An electron in a layer with a magnetic field: hypervirial bounds

In effective atomic units, H = −½ d²/dz² + ½z² acts in the 1D continuum region 0 < z < 3, with ψ = 0 on both walls. A magnetic field B = 1 lies in the plane of the walls, and the momentum along them centres its parabola at z = 0. Use moments of the density to locate E, the second level, and its force on the wall at z = R = 3, meaning −∂E/∂R at fixed potential.

Bounds, including intermediate ones, are rounded outwards (lower ones down, upper ones up). Gaps come from the printed numbers.

With z = 3x and e = 18E, u = ψ obeys −u″ + Qu = eu, where Q = 81x². Let ∫u² dx = 1 and w = u′(1)². For g(0) = 0, the commutator with g∂ + ∂g gives ⟨Dg⟩ = g(1)w, where Dg = ½g‴ + 2(e − Q)g′ − Q′g. So
  g = x: w = 2e − 324⟨x²⟩
  g = x²: w = 4e⟨x⟩ − 486⟨x³⟩
  g = x³: w = 6e⟨x²⟩ + 3 − 648⟨x⁴⟩
  g = x⁴: w = 8e⟨x³⟩ + 12⟨x⟩ − 810⟨x⁵⟩
  g = x⁵: w = 10e⟨x⁴⟩ + 30⟨x²⟩ − 972⟨x⁶⟩
  g = x⁶: w = 12e⟨x⁵⟩ + 60⟨x³⟩ − 1134⟨x⁷⟩
  g = x⁷: w = 14e⟨x⁶⟩ + 105⟨x⁴⟩ − 1296⟨x⁸⟩
  g = x⁸: w = 16e⟨x⁷⟩ + 168⟨x⁵⟩ − 1458⟨x⁹⟩
If Dg > 0 inside and g(1) ≤ 0, the two sides have opposite signs, so no level has that e. Dg is linear in e, so checking two energies excludes all between. The windows below are placed knowing the levels, from local-energy bounds.

g = −19x² + 88x³ − 574x⁵ + 1150x⁶ − 908x⁷ + 263x⁸ has g(1) = 0 and
  Dg = e(−76x + 528x² − 5740x⁴ + 13800x⁵ − 12712x⁶ + 4208x⁷) + 264 − 17220x² + 78234x³ − 152364x⁴ + 44184x⁵ + 557928x⁶ − 1304100x⁷ + 1176768x⁸ − 383454x⁹.
At e = 37 that is 264 − 2812x + 2316x² + 78234x³ − 364744x⁴ + 554784x⁵ + 87584x⁶ − 1148404x⁷ + 1176768x⁸ − 383454x⁹, which stays above 0.56 on 0 < x < 1, coming closest near x = 0.48.
At e = 45 that is 264 − 3420x + 6540x² + 78234x³ − 410664x⁴ + 665184x⁵ − 14112x⁶ − 1114740x⁷ + 1176768x⁸ − 383454x⁹, which stays above 2.5 on 0 < x < 1, coming closest near x = 0.16.
This excludes 37 ≤ e ≤ 45.

g = x − 15x² − 28x³ + 561x⁴ − 1796x⁵ + 2529x⁶ − 1695x⁷ + 443x⁸ has g(1) = 0 and
  Dg = e(2 − 60x − 168x² + 4488x³ − 17960x⁴ + 30348x⁵ − 23730x⁶ + 7088x⁷) − 84 + 6732x − 54204x² + 159030x³ − 159831x⁴ − 379986x⁵ + 1745712x⁶ − 2867886x⁷ + 2196720x⁸ − 645894x⁹.
At e = 48 that is 12 + 3852x − 62268x² + 374454x³ − 1021911x⁴ + 1076718x⁵ + 606672x⁶ − 2527662x⁷ + 2196720x⁸ − 645894x⁹, which stays above 3 on 0 < x < 1, coming closest near x = 0.54.
At e = 51 that is 18 + 3672x − 62772x² + 387918x³ − 1075791x⁴ + 1167762x⁵ + 535482x⁶ − 2506398x⁷ + 2196720x⁸ − 645894x⁹, which stays above 2 on 0 < x < 1, coming closest near x = 0.57.
This excludes 48 ≤ e ≤ 51.

Local-energy bounds show that the second level is the only one between e = 51 and 91, with the next Δ ≈ 50.6 higher. For each degree of g, linear programs extend chains of excluded windows inwards from those two values until the steps become small, each aimed part of the way to the known level and checked exactly. On what is left, any g with g(1) = 1 puts w between the extremes of Dg.
degree | new windows | e ≥ | e ≤ | gap/Δ | w ≥ | w ≤ | seconds
4 | 0 | 51 | 91 | 0.79 | – | – | 0.04
6 | 0 | 51 | 91 | 0.79 | – | – | 0.06
8 | 1 | 52 | 91 | 0.77 | – | – | 0.09
10 | 3 | 60 | 91 | 0.61 | – | – | 0.2
12 | 13 | 64.4 | 69.9 | 0.11 | 27.4 | 34.7 | 0.5
14 | 11 | 65.2 | 66.6 | 0.028 | 28.4 | 30.2 | 0.6
16 | 15 | 65.90 | 66.05 | 0.0030 | 29.30 | 29.49 | 0.8
The best of these give 3.6611 ≤ E ≤ 3.6695, and the force w/(2R³) = w/54 lies between 0.5425 and 0.5462.

The eigenfunction has e ≈ 65.96, ⟨x⟩ ≈ 0.5075 and ⟨x²⟩ ≈ 0.3165 (uncertified), so the first relation reads w ≈ 131.92 − 102.55 ≈ 29.4.